Lowest energy at 4 flux quanta per cell in an oblique lattice with plane group p1

A spinless charge in the infinite plane has H = (−i∇ − A)² + V, with

V = 0.2 C₁ + 0.2 C₂ + 0.2 C₃
C₁ = cos x
C₂ = sin y
C₃ = cos(x − y)

The coordinates are the phases bᵢ·r of the cell's reciprocal basis, so ∇² = ∂x² + 0.5∂x∂y + 1.5∂y², with energies in units of ħ²b₁²/2m. Reciprocal vectors G = (h, j) have integer entries, and |G|² = h² + 0.5hj + 1.5j². Lengths are in units of 1/b₁. The field B = curl A is uniform, and B times the cell's area is 2π × 4. Bound the bottom E₀ of the spectrum.

Bounds are rounded outwards (lower ones down, upper ones up) unless marked ≈, and the factors exp(−X/2) and √(1 − exp(−X)) below are rounded up. Percentages come from the printed numbers.

The cell's area is 4π²/√1.4375, so B ≈ 0.7632803, and without V the Landau levels are (2n + 1)B. Term by term V ≥ −(0.2×1 + 0.2×1 + 0.2×1) = −0.6, and subdividing the cell proves V ≥ v = −0.52. Hence E₀ ≥ B + v ≥ 0.243. By the diamagnetic inequality, E₀ is also at least its value with no field, which plane waves put above −0.044. To mix the two, let K = (−i∇ − A)² ≥ B and write H = 0.8K + (0.2K + V). The bracket is at least the bottom of −0.2∇² + V, which plane waves put above −0.183. So E₀ ≥ 0.8B − 0.183 ≥ 0.427, better than either.

Let P project on the lowest Landau level. It turns a wave exp(iG·r) into exp(−X/2) times a unitary, with X = |G|²/2B. These are the waves of V and V²:

wave | G² | sum of coefficients' sizes ≤ | X | exp(−X/2) ≤
C₁ | 1 | 1 | 0.6551 | 0.721
C₂ | 1.5 | 1 | 0.9826 | 0.612
C₃ | 2 | 1 | 1.310 | 0.520
C₄ = sin x | 1 | 1 | 0.655 | 0.721
C₅ = cos y | 1.5 | 1 | 0.983 | 0.612
C₆ = sin(x − y) | 2 | 1 | 1.31 | 0.520
C₇ = sin(x + y) | 3 | 1 | 1.965 | 0.375
C₈ = cos 2x | 4 | 1 | 2.62 | 0.270
C₉ = cos(2x − y) | 4.5 | 1 | 2.948 | 0.230
C₁₀ = sin(x − 2y) | 6 | 1 | 3.93 | 0.141
C₁₁ = cos 2y | 6 | 1 | 3.93 | 0.141
C₁₂ = cos(2x − 2y) | 8 | 1 | 5.24 | 0.073

So ‖PVP‖ ≤ 0.2×0.721 + 0.2×0.612 + 0.2×0.52 = 0.3706. Each wave leaks out of the level with amplitude √(1 − exp(−X)), so the squared coupling to higher levels is at most (0.2×0.694 + 0.2×0.791 + 0.2×0.855)² ≤ 0.220. It's also at most ‖PV²P‖, and
V² = 0.06 + 0.04 C₄ + 0.04 C₅ − 0.04 C₆ + 0.04 C₇ + 0.02 C₈ + 0.04 C₉ − 0.04 C₁₀ − 0.02 C₁₁ + 0.02 C₁₂
makes that at most 0.06 + 0.04×0.721 + 0.04×0.612 + 0.04×0.52 + 0.04×0.375 + 0.02×0.27 + 0.04×0.23 + 0.04×0.141 + 0.02×0.141 + 0.02×0.073 ≤ 0.174. The two blocks of H are at least B − 0.3706 ≥ 0.3926 and 3B + v ≥ 1.7698. The 2×2 matrix with that diagonal and squared coupling 0.174 gives E₀ ≥ 0.276, which is no improvement. From above, the level's Gaussian state damps each wave by exp(−X). Centred at (5/6, 5/3)π, where C₁ ≈ −0.866, C₂ ≈ −0.866 and C₃ ≈ −0.866, it gives E₀ ≤ 0.562.

The unitaries for (1, 0) and (0, 1) commute up to exp(±2πi × 1/4), so they reduce to 4×4 clock and shift matrices, times phases exp(iθ₁) and exp(iθ₂). Now let P keep N levels. At each θ, Ritz's method gives an upper bound. Any E < (2N + 1)B + v is a lower one if no eigenvalue falls below it on subtracting [PV²P − (PVP)²]/[(2N + 1)B + v − E] (Schur). The best state's energy is stationary in θ, so a grid of half-spacing δ misses it by at most ½Σ|V(G)|(|h| + |j|)²δ² ≈ 0.600δ², an allowance that the lower bounds include.

N | (2N + 1)B + v | E₀ ≥ | E₀ ≤ | width/(B − E₀) | allowance for θ | time
1 | 1.77 | 0.514 | 0.548 | 14% | 0.00013 | 0.5 s
2 | 3.30 | 0.5258 | 0.5323 | 2.8% | 0.00013 | 0.4 s
4 | 6.35 | 0.52741 | 0.52770 | 0.12% | 1.4×10⁻⁵ | 0.6 s
8 | 12.46 | 0.527444 | 0.527460 | 0.0068% | 1.4×10⁻⁵ | 1.0 s

So 0.527444 ≤ E₀ ≤ 0.527460, and the lattice lowers the energy by between 0.235820 and 0.235837. The lowest level's upper bound alone finds 91% of the proved 0.235820. At other fields:

flux quanta | B | E₀ | B − E₀
0 | 0 | [−0.044, −0.043] | [0.043, 0.044]
2 | 0.3816 | [0.223, 0.225] | [0.156, 0.159]
4 | 0.7632803 | [0.527444, 0.527460] | [0.235820, 0.235837]
8 | 1.5266 | [1.192, 1.193] | [0.333, 0.335]